Lehmann's bounds on two ¹Σ⁺ levels of BeHeH⁵⁺ (line with spacings R and 3R/2, R = 1 bohr)

Two electrons move in the continuum around fixed nuclei: He, H and Be lie on a line in that order, with spacings R and 3R/2, where R = 1. In atomic units Ĥ = h₁ + h₂ + 1/r₁₂, with h = −∇²/2 − 2/r_He − 1/r_H − 4/r_Be. Energies omit the nuclear repulsion, 2/1 + 4/1.5 + 8/2.5 ≈ 7.867. The point group is C∞v, of whose rotations about the z axis only multiples of 45° are used to sort the states. In the sector ¹Σ⁺ (totally symmetric), the levels are E₀ ≤ E₁ ≤ …, with each multiplet counted once. Enclose the lowest few together.

Energy bounds are rounded outwards (lower ones and ρ down, upper ones up), and certified gaps are rounded up. The height above E₀ and its percentage come from the printed bounds.

The states of h below −1.18 are counted by the eigenvalues above 1 of its Birman–Schwinger kernel. Expanding that in 1950 Sturmians, with a bound on the rest, shows that eigenvalue number 29 is at most 0.974, so there are only 28: 10×σ + 5×π + 3×δ + φ. Gaussian orbitals |i⟩ approximate those, and 2×π + 4×σ more allow for correlation. Bounds on their residuals prove h ≥ Σ eᵢ|i⟩⟨i| − 1.18(1 − P), where P projects on all 36. These are the main ones used below, with their radius about the centre of charge, their mean inverse distance from each kind of centre (which shows where they sit) and their e:

orbital | √⟨r²⟩ | ⟨1/r_He⟩ | ⟨1/r_H⟩ | ⟨1/r_Be⟩ | e
1σ | 1.01 | 0.40 | 0.67 | 3.99 | −9.474
2σ | 1.34 | 1.57 | 1.42 | 0.58 | −4.928
3σ | 1.38 | 1.24 | 1.03 | 0.87 | −3.825
4σ | 2.0 | 0.32 | 0.47 | 1.05 | −3.068
5σ | 2.1 | 0.65 | 0.90 | 0.59 | −2.364
6σ | 2.1 | 0.74 | 0.63 | 0.64 | −2.061
7σ | 3.0 | 0.58 | 0.47 | 0.41 | −1.794

Without repulsion a configuration has its bare energy, the sum of its e. A state with an electron outside P is only known to lie above −9.474 − 1.18 = −10.654, a ceiling on every bound from these orbitals. Bazley's projection restores part of the repulsion: by Cauchy–Schwarz, 1/r₁₂ is at least the operator that is (Q r₁₂ Q)⁻¹ on a set Q of configurations and 0 elsewhere, so that replacement lowers every level.

Alone in Q, a configuration is lifted by 1/⟨r₁₂⟩, which is less than its true ⟨1/r₁₂⟩, while the others stay at their bare energies. The lowest few are:

sector | configuration | bare | ⟨r₁₂⟩ | bare + 1/⟨r₁₂⟩ | ⟨1/r₁₂⟩
¹Σ⁺ | (1σ)² | −9.474 − 9.474 = −18.948 | 0.5483 | −17.12 | 2.50
¹Σ⁺ | 1σ 2σ | −9.474 − 4.928 = −14.402 | 2.041 | −13.91 | 0.585
¹Σ⁺ | 1σ 3σ | −9.474 − 3.825 = −13.299 | 1.739 | −12.72 | 0.865
¹Σ⁺ | 1σ 4σ | −9.474 − 3.068 = −12.542 | 1.379 | −11.82 | 1.01
¹Σ⁺ | 1σ 5σ | −9.474 − 2.364 = −11.838 | 2.261 | −11.40 | 0.600
¹Σ⁺ | 1σ 6σ | −9.474 − 2.061 = −11.535 | 2.389 | −11.12 | 0.625
¹Σ⁺ | 1σ 7σ | −9.474 − 1.794 = −11.268 | 3.184 | −10.95 | 0.407

That projection supplies a ρ ≤ Eₙ. Take the lowest n Ritz functions ψ of K correlated Gaussians, with upper bounds λ and residuals r = (Ĥ − λ)ψ. If their matrix of (Ĥ − x)(Ĥ − ρ) has k negative eigenvalues, then at least k levels lie between x and ρ, so Eₙ₋ₖ > x. That is Lehmann's bound. Even with half its kinetic energy, h is certified to stay above −19.7. So with T the electrons' kinetic energy and any s > 0, Ĥ + c ≥ (T + s)/2 for c = 39.4 + s/2. Dividing the product by Ĥ + c gives a weighted bound, in which (ρ + c)μ takes the place of ‖r‖² when x is near λ, for a certified μ ≥ 2⟨r|(T + s)⁻¹|r⟩. For comparison, "one by one" estimates the gap from applying that to single functions from the top down, each taking as its ρ the better of the result for the level above and Bazley's bound on it.

¹Σ⁺ has 14·15/2 (σ⊗σ) + 7·8/2 (π⊗π) + 3·4/2 (δ⊗δ) + 1·2/2 (φ⊗φ) = 140 configurations. With Q made from the lowest orbitals:

orbitals | size of Q | E₀ ≥ | E₁ ≥ | E₂ ≥
1 | 1 | −17.125 | −14.402 | −13.299
2 | 3 | −17.119 | −13.909 | −13.299
3 | 6 | −17.099 | −13.884 | −12.631
5 | 7 | −17.096 | −13.883 | −12.629
8 | 13 | −17.061 | −13.882 | −12.627
12 | 25 | −17.049 | −13.879 | −12.586
18 | 47 | −17.037 | −13.878 | −12.577
28 | 77 | −17.031 | −13.877 | −12.569
32 | 106 | −16.991 | −13.874 | −12.561
36 | 140 | −16.827 | −13.869 | −12.521

Take n = 2, ρ = −12.521, s = 10 and c = 44.4. In brackets is each Ritz value's gap to its weighted lower bound, with both rounded outwards:

K | λ₀ | λ₁ | seconds
8 | −16.474 (2.598) | −13.706 (4.699) | 0.2
16 | −16.585 (0.417) | −13.823 (1.629) | 0.4
32 | −16.604 (0.061) | −13.855 (0.289) | 1
64 | −16.6074 (0.0047) | −13.8604 (0.0317) | 2.6
128 | −16.60763 (0.00031) | −13.8609 (0.0027) | 6.8
256 | −16.607645 (0.000036) | −13.86103 (0.00034) | 24

At K = 256, the certified gaps compare with the estimates from the matrix's diagonal alone:

level | ‖r‖²/(ρ − λ) | unweighted gap | μ(ρ + c)/(ρ − λ) | weighted gap | one by one
E₀ | 1.38/4.086645 ≈ 0.34 | 0.34 | 4.58×10⁻⁶·31.879/4.086645 ≈ 3.6×10⁻⁵ | 0.000036 | 5.1×10⁻⁵
E₁ | 1.07/1.34003 ≈ 0.80 | 0.80 | 1.40×10⁻⁵·31.879/1.34003 ≈ 0.00033 | 0.00034 | 0.00033

level | leading configurations (uncertified) | best enclosure | height above E₀
E₀ | (1σ)² 98% | [−16.607681, −16.607645] | —
E₁ | 1σ 2σ 96% | [−13.86137, −13.86103] | [2.746275, 2.746651] (±0.0068%)